A lower bound from overlapping impurity models for an acyclic C₁₃H₁₅ radical in the Hubbard model

The molecule is C₁₃H₁₅, with the SMILES [CH2]C=CC=C(C=CC=C)C=CC=C. Its 13 carbons, numbered in that order, have one π orbital each, and the 12 bonds are 1–2–…–9, 10–11–12–13 and 5–10. The Hamiltonian is H = −t Σ hᵢⱼ + U Σ nᵢ↑nᵢ↓, where hᵢⱼ = Σσ (c†ᵢσ cⱼσ + h.c.) hops along a bond. Here t = 1 and U = 4, so energies are in units of t.

We bound E₀, the lowest energy of this finite lattice model with 13 π electrons, by writing H as small impurity models plus free electrons.

Bounds are rounded outwards (lower ones down, upper ones up). Gaps and their percentages come from the printed numbers.

The Hückel levels are ±2.101, ±1.618 (twice), ±1.259, ±0.618 (twice) and 0, so 13 free electrons leave an open shell, with one in the orbital at 0. The best determinant found gives −5.629 and a matrix-product state of bond dimension 320 gives E₀ ≤ −7.035. The difference, 1.406, serves as the correlation energy.

Let P be the spin-summed density matrix of free electrons at a temperature τ. For τ = 2, the best of seven tried for single atoms, the chemical potential is 0.00 and the occupations, each rounded from its full value, are 1.48, 1.38 (×2), 1.30, 1.15 (×2), 1.00, 0.85 (×2), 0.70, 0.62 (×2) and 0.52. In P, atom i is tied to just one other orbital, its bath fᵢ ∝ Σ Pᵢⱼcⱼ over j ≠ i. Since 4n↑n↓ = 2(n − 1)² + 2(n − 1), we take from H, for each atom, the two-orbital piece 2(nᵢ − 1)² − vΣσ(c†ᵢσfᵢσ + h.c.), with fᵢ normalized. What remains has no interaction, and the lowest energies of all the parts add up to a lower bound, although the fᵢ overlap. A piece's lowest energy is 1 − √(1 + 4v²). Below, fᵢ is row i of 100P, rounded and without its smallest entries, for the first of the equivalent atoms; v is tuned; and the slack is the piece's mean in the symmetry-averaged trial state less its bound.

atoms | fᵢ ∝ | v | energy ≥ | slack
1, 9, 13 | 24c₂ | 0.48 | −0.3863 | 0.065
2, 8, 12 | 24c₁ + 24c₃ | 0.74 | −0.7862 | 0.123
3, 7, 11 | 24c₂ + 24c₄ | 0.68 | −0.6881 | 0.165
4, 6, 10 | 24c₃ + 23c₅ | 0.72 | −0.7532 | 0.164
5 | 23c₄ + 23c₆ + 23c₁₀ | 0.87 | −1.0069 | 0.237

The 13 pieces add up to at least −8.8483. H's one-body matrix less theirs has eigenvalues e = ±0.00526 (three times), ±0.00090, ±0.00041 (twice) and 0, and the remainder is Σ e(n − 1) over those orbitals. With 13 electrons Σ e(n − 1) is at least −0.035, so E₀ ≥ −0.035 − 8.8483 = −8.8833. The 13 pieces' slacks add up to 1.788, which is 97% of the 1.8483 between this and the upper bound.

With P unrounded, τ sets how far the baths reach. A piece can also be a bond with its baths (orthogonalized to it and each other), any one-body terms and tuned shares of U. Each bound is found and verified in about 0.07 s for atoms and 0.2 s for bonds, and gaps are shares of the correlation energy.

τ | neighbours' share of Σ Pᵢⱼ², i ≠ j | E₀ ≥ from 13 atoms | gap | E₀ ≥ from 12 bonds | gap
0.1 | 89% | −9.873 | 202% | −8.487 | 103%
0.2 | 91% | −9.721 | 191% | −8.395 | 97%
0.3 | 94% | −9.459 | 172% | −8.211 | 84%
0.5 | 97% | −9.061 | 144% | −7.849 | 58%
0.7 | 99% | −8.883 | 131% | −7.627 | 42%
1 | 99.6% | −8.802 | 126% | −7.503 | 33%
2 | >99.9% | −8.800 | 126% | −7.629 | 42%

At τ = 1, the 12 connected triples with their baths (up to six orbitals, 8.8 s) give E₀ ≥ −7.274, a gap of 17%. Without baths, the bounds and gaps are −15.665 (614%) for atoms, −12.045 (356%) for bonds, −8.472 (102%) for triples and −7.727 (49%) for connected sets of four. At best, −7.274 ≤ E₀ ≤ −7.035. At other U, the best of those temperatures give:

U | best determinant | E₀ ≤ | τ | E₀ ≥ from atoms | gap | τ | E₀ ≥ from bonds | gap
0.5 | −14.060 | −14.124 | 0.1 | −14.420 | 463% | 0.2 | −14.243 | 186%
1 | −12.464 | −12.719 | 0.2 | −13.317 | 235% | 0.3 | −12.972 | 99%
2 | −9.429 | −10.320 | 0.5 | −11.531 | 136% | 0.7 | −10.718 | 45%
8 | −2.953 | −4.021 | 2 | −5.525 | 141% | 2 | −4.355 | 31%